Does a stack of four dielectric layers reflect at every angle up to 90°?

An infinite stack of period 1 has thicknesses d = 0.1, 0.4, 0.2 and 0.3 and permittivities ε = 16, 4, 8 and 12.5. Let ν be the period over the vacuum wavelength, and λ = (2πν)². Light that has angle θ in vacuum obeys −(p u′)′ = λ w u, with p = 1 and w = ε − sin²θ for TE waves, or p = 1/ε and w = 1 − sin²θ/ε for TM waves. The first gap runs from ν₁ to ν₂. Is any frequency in it for both polarizations and all θ ≤ 90°?

Bounds are rounded outwards (lower ones down, upper ones up). Percentages come from the printed numbers.

As θ grows w falls, so by min–max every edge rises, and only ν₂ at 0° and ν₁ at 90° matter. At 0° the two polarizations have the same bands, so start there with TE. The edges are the two lowest antiperiodic eigenvalues λⱼ = 1/xⱼ, and by Hadamard's theorem the period's transfer matrix has (2 + tr T)/4 = Π(1 − λxⱼ). A layer with r = d/p, m = wd and φ² = λrm multiplies (u, pu′) by [[cos φ, r sin φ/φ], [−λm sin φ/φ, cos φ]]. The running product T is a power series with exact rational coefficients, shown here cut short and rounded:

through layer | r | m | T₁₁ | T₁₂ | T₂₁ | T₂₂
1 | 0.1 | 1.6 | 1 − 0.08λ + 0.0010667λ² | 0.1 − 0.0026667λ | −1.6λ + 0.042667λ² | 1 − 0.08λ + 0.0010667λ²
2 | 0.4 | 1.6 | 1 − 1.04λ + 0.12907λ² | 0.5 − 0.10933λ | −3.2λ + 0.85333λ² | 1 − 0.56λ + 0.065067λ²
3 | 0.2 | 1.6 | 1 − 1.84λ + 0.50453λ² | 0.7 − 0.312λ | −4.8λ + 3.1147λ² | 1 − 1.52λ + 0.37653λ²
4 | 0.3 | 3.75 | 1 − 3.8425λ + 2.7967λ² | 1 − 1.218λ | −8.55λ + 13.418λ² | 1 − 4.7075λ + 2.9465λ²

The full, unrounded product has
(2 + tr T)/4 ≈ 1 − 2.1375 λ + 1.43578 λ² − 0.383340 λ³ + 0.0547425 λ⁴ − 0.00486152 λ⁵ + …

The xⱼ are the Green's operator's eigenvalues, all positive, and Newton's identities give its traces sₙ = Σ xⱼⁿ:
s₁ = Σr Σm/4 = 1×8.55/4 = 2.1375
s₂ ≈ 2.1375 s₁ − 1.43578 × 2 ≈ 1.69735
s₃ ≈ 2.1375 s₂ − 1.43578 s₁ + 0.383340 × 3 ≈ 1.70913
s₄ ≈ 2.1375 s₃ − 1.43578 s₂ + 0.383340 s₁ − 0.0547425 × 4 ≈ 1.81666
s₅ ≈ 2.1375 s₄ − 1.43578 s₃ + 0.383340 s₂ − 0.0547425 s₁ + 0.00486152 × 5 ≈ 1.98713

Since x₁ ≤ s₁, ν₁ ≥ 0.108 (Lyapunov, Krein). The ratio sₙ/sₙ₋₁ bounds x₁ from below, being a weighted mean of the xⱼ. Likewise the roots of (s₃ − xs₂)(s₅ − xs₄) = (s₄ − xs₃)² are Ritz values, and bound x₁ and x₂ from below. From these s₂ to s₅, x² − 1.6501x + 0.59126 ≈ 0, so x₁ ≥ 1.1241 and x₂ ≥ 0.525. Each leaves less of s₅ for the other: x₁⁵ + x₂⁵ ≤ s₅, with x₂ ≤ x₁, gives x₁ ≤ 1.1426 and x₂ ≤ 0.720. The exact traces confirm all four. Without rounding, in terms of ν = 1/(2π√x), and ending at other traces, against a true gap of about 0.052516 (uncertified, from the roots of 2 + tr T):

last trace | ν₁ | ν₂ | share of the gap proved
1 | ≥ 0.108 | ≥ 0.153 | none
2 | [0.139, 0.179] | ≥ 0.165 | none
3 | [0.145, 0.159] | ≥ 0.169 | 19.0%
4 | [0.1477, 0.1535] | [0.174, 0.361] | 39.0%
5 | [0.1488, 0.1502] | [0.187, 0.220] | 70.1%
6 | [0.14926, 0.14939] | [0.1984, 0.2042] | 93.3%
7 | [0.1493033, 0.1493132] | [0.20126, 0.20216] | 98.9%
8 | [0.1493066, 0.1493075] | [0.20173, 0.20188] | 99.8%
9 | [0.1493069, 0.1493071] | [0.201810, 0.201831] | 99.98%

For TM at 90°:

through layer | r | m | T₁₁ | T₁₂ | T₂₁ | T₂₂
1 | 1.6 | 0.09375 | 1 − 0.075λ + 0.0009375λ² | 1.6 − 0.04λ | −0.09375λ + 0.0023438λ² | 1 − 0.075λ + 0.0009375λ²
2 | 1.6 | 0.3 | 1 − 0.465λ + 0.0442875λ² | 3.2 − 0.672λ | −0.39375λ + 0.071344λ² | 1 − 0.795λ + 0.0789375λ²
3 | 1.6 | 0.175 | 1 − 1.235λ + 0.25620λ² | 4.8 − 2.4667λ | −0.56875λ + 0.21601λ² | 1 − 1.495λ + 0.33724λ²
4 | 3.75 | 0.276 | 1 − 3.8853λ + 2.1179λ² | 8.55 − 11.204λ | −0.84475λ + 0.89881λ² | 1 − 3.3373λ + 2.0649λ²

The full, unrounded product has
(2 + tr T)/4 ≈ 1 − 1.805653125 λ + 1.0456907 λ² − 0.24105017 λ³ + 0.029724911 λ⁴ − 0.0022796021 λ⁵ + …

s₁ = Σr Σm/4 = 8.55×0.84475/4 = 1.805653125
s₂ ≈ 1.805653125 s₁ − 1.0456907 × 2 ≈ 1.1690018
s₃ ≈ 1.805653125 s₂ − 1.0456907 s₁ + 0.24105017 × 3 ≈ 0.94580758
s₄ ≈ 1.805653125 s₃ − 1.0456907 s₂ + 0.24105017 s₁ − 0.029724911 × 4 ≈ 0.80173945
s₅ ≈ 1.805653125 s₄ − 1.0456907 s₃ + 0.24105017 s₂ − 0.029724911 s₁ + 0.0022796021 × 5 ≈ 0.69815437

From these s₂ to s₅, x² − 1.355402x + 0.4107864 ≈ 0, so x₁ ≥ 0.89791 and x₂ ≥ 0.457. Then x₁ ≤ 0.92529 and x₂ ≤ 0.649. The exact traces confirm all four. Without rounding, in terms of ν = 1/(2π√x), and ending at other traces, against a true gap of about 0.045694:

last trace | ν₁ | ν₂ | share of the gap proved
1 | ≥ 0.118 | ≥ 0.167 | none
2 | [0.153, 0.198] | ≥ 0.182 | none
3 | [0.160, 0.177] | ≥ 0.184 | 15.3%
4 | [0.1636, 0.1721] | [0.187, 0.417] | 32.6%
5 | [0.1654, 0.1680] | [0.197, 0.236] | 63.5%
6 | [0.16626, 0.16656] | [0.2083, 0.2151] | 91.3%
7 | [0.166369, 0.166397] | [0.21148, 0.21248] | 98.7%
8 | [0.1663792, 0.1663816] | [0.21198, 0.21214] | 99.8%
9 | [0.1663800, 0.1663803] | [0.212062, 0.212083] | 99.97%

So ν₁ at 90° lies in [0.1663800, 0.1663803] for TM, and nine traces likewise put it in [0.15638, 0.15639] for TE, against [0.201810, 0.201831] for ν₂ at 0°. Hence 0.1663803 < ν < 0.201810 is in the gap throughout, which is 67% of the gap proved at 0°.